Energy bounds for the spin-½ XX–Heisenberg chain with copper-mean bonds

An infinite chain has spins Sₙ of length ½ (ħ = 1). A bond of type A adds 0.75 (SˣₙSˣₙ₊₁ + SʸₙSʸₙ₊₁) to H, and one of type B adds Sₙ·Sₙ₊₁. The letters are those of the infinite word that A → ABB, B → A generates. Bound the ground-state energy per site, e.

Bounds are rounded outwards (lower ones down, upper ones up). Gaps come from the printed bounds.

The word begins ABBAAABBABBABBAAABBAAABB. The letter counts transform by [[1, 1], [2, 0]], with leading eigenvalue 2, so A and B have frequencies 1/2 and 1/2. Counting longer words in the substituted ones gives theirs likewise. Share each term equally among the windows of three spins that hold it. H is the sum of the windows' operators, so e is at least the mean of their lowest levels.

bonds | frequency | operator | lowest level
AA | 1/4 | 0.375 (Sˣ₁Sˣ₂ + Sʸ₁Sʸ₂) + 0.375 (Sˣ₂Sˣ₃ + Sʸ₂Sʸ₃) | −3√2/16 ≈ −0.2652
AB | 1/4 | 0.375 (Sˣ₁Sˣ₂ + Sʸ₁Sʸ₂) + 0.5 S₂·S₃ | −0.4100
BA | 1/4 | 0.5 S₁·S₂ + 0.375 (Sˣ₂Sˣ₃ + Sʸ₂Sʸ₃) | −0.4100
BB | 1/4 | 0.5 S₁·S₂ + 0.5 S₂·S₃ | −0.5

So e ≥ −0.3963.

On four spins equal shares give −0.4116. Shares may depend on the word, if they still add up along the chain. These optimized and rounded ones do better:

bonds | frequency | operator | lowest level
AAA | 1/8 | 0.2 (Sˣ₁Sˣ₂ + Sʸ₁Sʸ₂) + 0.4 (Sˣ₂Sˣ₃ + Sʸ₂Sʸ₃) + 0.15 (Sˣ₃Sˣ₄ + Sʸ₃Sʸ₄) | −√113/40 ≈ −0.26575
AAB | 1/8 | 0.2 (Sˣ₁Sˣ₂ + Sʸ₁Sʸ₂) + 0.2 (Sˣ₂Sˣ₃ + Sʸ₂Sʸ₃) | −√2/10 ≈ −0.14142
ABB | 1/4 | 0.4 (Sˣ₁Sˣ₂ + Sʸ₁Sʸ₂) + 0.6 S₂·S₃ + 0.4 S₃·S₄ | −0.63651
BAA | 1/8 | 0.2 (Sˣ₂Sˣ₃ + Sʸ₂Sʸ₃) + 0.15 (Sˣ₃Sˣ₄ + Sʸ₃Sʸ₄) | −0.125
BAB | 1/8 | 0 | 0
BBA | 1/4 | 0.4 S₁·S₂ + 0.6 S₂·S₃ + 0.35 (Sˣ₃Sˣ₄ + Sʸ₃Sʸ₄) | −0.61861

So e ≥ −0.3804.

On five spins equal shares give −0.3773. These optimized and rounded ones do better:

bonds | frequency | operator | lowest level
AAAB | 1/8 | 0 | 0
AABB | 1/8 | 0.35 (Sˣ₁Sˣ₂ + Sʸ₁Sʸ₂) + 0.75 (Sˣ₂Sˣ₃ + Sʸ₂Sʸ₃) + 0.65 S₃·S₄ + 0.35 S₄·S₅ | −0.8294
ABBA | 1/4 | 0 | 0
BAAA | 1/8 | 0.05 (Sˣ₃Sˣ₄ + Sʸ₃Sʸ₄) | −0.025
BABB | 1/8 | 0.15 S₁·S₂ + 0.4 (Sˣ₂Sˣ₃ + Sʸ₂Sʸ₃) + 0.5 S₃·S₄ + 0.35 S₄·S₅ | −0.6033
BBAA | 1/8 | 0.35 S₁·S₂ + 0.65 S₂·S₃ + 0.75 (Sˣ₃Sˣ₄ + Sʸ₃Sʸ₄) + 0.35 (Sˣ₄Sˣ₅ + Sʸ₄Sʸ₅) | −0.8294
BBAB | 1/8 | 0.35 S₁·S₂ + 0.5 S₂·S₃ + 0.35 (Sˣ₃Sˣ₄ + Sʸ₃Sʸ₄) + 0.15 S₄·S₅ | −0.5901

So e ≥ −0.3597.

From above, cut the chain into blocks in symmetrized ground states, so that cut bonds average to zero. For example, open blocks have ground energies −0.375 for A, −0.750 for B, −0.839 for AAA, −1.176 for AAB, −1.288 for ABB and −1.535 for BAB. Optimized cuts give e ≤ −0.281 for blocks of up to 2 spins, −0.315 for 4, −0.326 for 6, −0.333 for 8, −0.334 for 10, −0.335 for 12 and −0.337 for 14. With up to six, the main blocks are BBABB (38% of the spins), ABBAA (19%) and AABBA (14%). After 10 substitutions A and B become blocks of 1365 and 683 spins that tile the chain with the frequencies of A and B. On them, matrix-product states of bond dimension 16 have energies of at most −470.63 and −235.49, so the mean energy over the mean length gives e ≤ −0.3447.

In the optimized lower bounds below, each window may pass to the next any operator on their common spins, which can beat the shares printed above. A gap is the distance to −0.3447, as a fraction of |e| ≈ 0.3447.

spins | words | equal shares | gap | optimized | gap | time
3 | 4 | −0.3963 | 15% | −0.3963 | 15% | 0.1 s
4 | 6 | −0.4116 | 19% | −0.379 | 10% | 0.5 s
5 | 7 | −0.3773 | 9.5% | −0.358 | 3.9% | 0.8 s
6 | 8 | −0.384 | 11% | −0.358 | 3.9% | 2 s
7 | 10 | −0.369 | 7.0% | −0.3523 | 2.2% | 19 s

Hence −0.3523 ≤ e ≤ −0.3447. The lower bound comes from the optimized windows of seven spins in this table, by a separate certificate that is not printed.